Boundary terms in a cluster bound for the site-dependent Hubbard model on the stub chain at n = 1

Spin-½ electrons move on an infinite one-dimensional lattice with sites A, B and C in each cell. Each cell's bonds, with the far end's cell offset in brackets, are of two types:
  α (backbone): A–B, B–A(1), with t = 1
  β (stubs): A–C, with t = 0.7
Coordination numbers are 3 for A, 2 for B, and 1 for C.

  H = −Σ_bonds t T_ij + Σ_sites (U/2) q_i²,

with T_ij = Σ_σ (c†_iσ c_jσ + h.c.) and q_i = n_i − 1. Here U = 12 on A; U = 0 on B and C. There is n = 1 electron per site, and e is the ground-state energy per site.

Take the cluster A0 B0 A1 B1 C1 A2, with sites numbered 1 to 6 in that order. Sites are named by position, so B1 is site B of cell 1. Which equalities between the means of equivalent operators raise its lower bound on e most, starting from equal weights?

Bounds are rounded outwards (lower ones down, upper ones up). Gaps and percentages come from the printed numbers.

Averaging a ground state over the lattice's symmetries keeps its energy and gives equivalent terms equal means. So if a cluster operator h has the same total coefficient, for each type of term, as one cell of H, then 3e = ⟨h⟩, which is at least the lowest level λ of h over all sectors of particle number and Sᶻ. Particle–hole symmetry makes a chemical potential unnecessary. A cluster's means refer to the lowest state of h, or to a mixture if there are several. The cluster has the bonds α 12 23 34 46, β 35. Equal weights give
  h = −0.5(T_12 + T_23 + T_34 + T_46) − 0.7 T_35 + 2(q_1² + q_3² + q_6²),
and e ≥ −0.6401. The largest sector has 400 states. Some of the means that should agree are (uncertified)
  q_1² 0.130, q_3² 0.270;
  T_12 1.249, T_23 0.713.

Upper bounds come from trial states. Uncorrelated sites, filled at random so as to minimize just the on-site terms, have energy 0. A Hartree–Fock state (local spins up to 0.43, hardly any net spin) gives e ≤ −0.2705. Matrix-product states of bond dimension 16, 40 and 100 give e ≤ −0.4184, −0.4193 and −0.4194, the last with Sᶻ = 1/2 per cell. A gap is the distance from a lower bound to −0.4194, relative to the energy 0.4194 gained over the uncorrelated sites.

If operators F and G are equivalent in the lattice, a multiple of F − G may be added to h, and the best one forces ⟨F⟩ = ⟨G⟩. Below, operators are averaged over the permutations generated by (1 6)(2 4). We write S_i for the spin at i, X_ij = Σ_σ (c†_iσ c_jσ + h.c.)(n_i,−σ − ½) and Y_ij = Σ_σ (c†_iσ c_jσ + h.c.)(n_i,−σ − n_j,−σ)². For the five types of operator whose means disagree most, among simple ones on up to three orbitals, imposing just the most violated relation gives
  Y_12 − Y_23, with mean 0.744: e ≥ −0.5898;
  T_12 − T_23, with mean 0.536: e ≥ −0.6155;
  S_2·S_3 − S_1·S_2, with mean 0.449: e ≥ −0.5421;
  q_3² T_12 − q_1² T_23, with mean 0.264: e ≥ −0.5586;
  q_3² − q_1², with mean 0.140: e ≥ −0.6156.
Each step below makes such trials and keeps the best, reoptimizing all coefficients. An arrow is a translation, and ~ another symmetry.
step | F | G | their sites | ⟨F⟩, ⟨G⟩ before | both after | lower bound | its rise as a share of the starting gap
1 | S_2·S_3 | S_1·S_2 | B0 A1 ~ A0 B0 | −0.090, −0.539 | −0.241 | −0.5421 | 44%
2 | q_3² T_12 | q_1² T_23 | A1 A0 B0 ~ A0 B0 A1 | 0.206, 0.054 | 0.096 | −0.4951 | 21%
3 | X_31 | X_13 | A1 A0 ~ A0 A1 | 0.041, −0.013 | 0.020 | −0.4882 | 3.1%
4 | q_3² | q_1² | A1 → A0 | 0.171, 0.133 | 0.154 | −0.4866 | 0.7%
5 | T_12 | T_23 | A0 B0 ~ B0 A1 | 1.013, 0.806 | 0.919 | −0.4515 | 16%
6 | Y_12 | Y_23 | A0 B0 ~ B0 A1 | 0.684, 0.644 | 0.644 | −0.4515 | 0%

At step 5 the largest mismatch, 0.303 between Y_12 and Y_23, would have gained 0.0174, against 0.0351 for the one kept. Steps 1, 2, 3 and 6 bring in operators that h did not contain. Rounded to three decimals, which removes steps 1, 2, 3 and 6, the final certificate adds to h
  4(q_3² − q_1²) + (T_12 − T_23).
With 0, 1, 2, … electrons the lowest levels are about 6.00, −0.39, −1.354, −1.354, −1.354, −1.354, −1.354, −1.354, −1.354, −1.354, −1.354, −0.39, 6.00. The proved minimum gives e ≥ −1.3544/3 ≥ −0.4515.

Optimizing the weights of H's terms imposes 2 relations and gives −0.4515. Whole families, with P_ij = c†_i↑ c†_i↓ c_j↓ c_j↑ + h.c., add next to nothing to that. The trials were of q_i q_j, S_i·S_j, P_ij, X_ij, Y_ij, q_i² q_j², q_k² T_ij and q_k² S_i·S_j, alone and in combination.

The gap 0.0321 of the best bound splits among the terms of H by the difference of their uncertified means:
term | coefficient per site | mean in the bound | in the best trial state | part of the gap
q_i² on A | 2 | 0.1555 | 0.1453 | −0.020
T_ij on α bonds | −2/3 | 0.9186 | 0.8088 | 0.073
T_ij on β bonds | −7/30 | 0.6431 | 0.7320 | −0.021

Result: −0.4515 ≤ e ≤ −0.4194, a gap of 7.7%. The lower bound comes from step 6, as worked above. The best mean-field energy found, −0.2705, is too high by 0.1489 to 0.1810.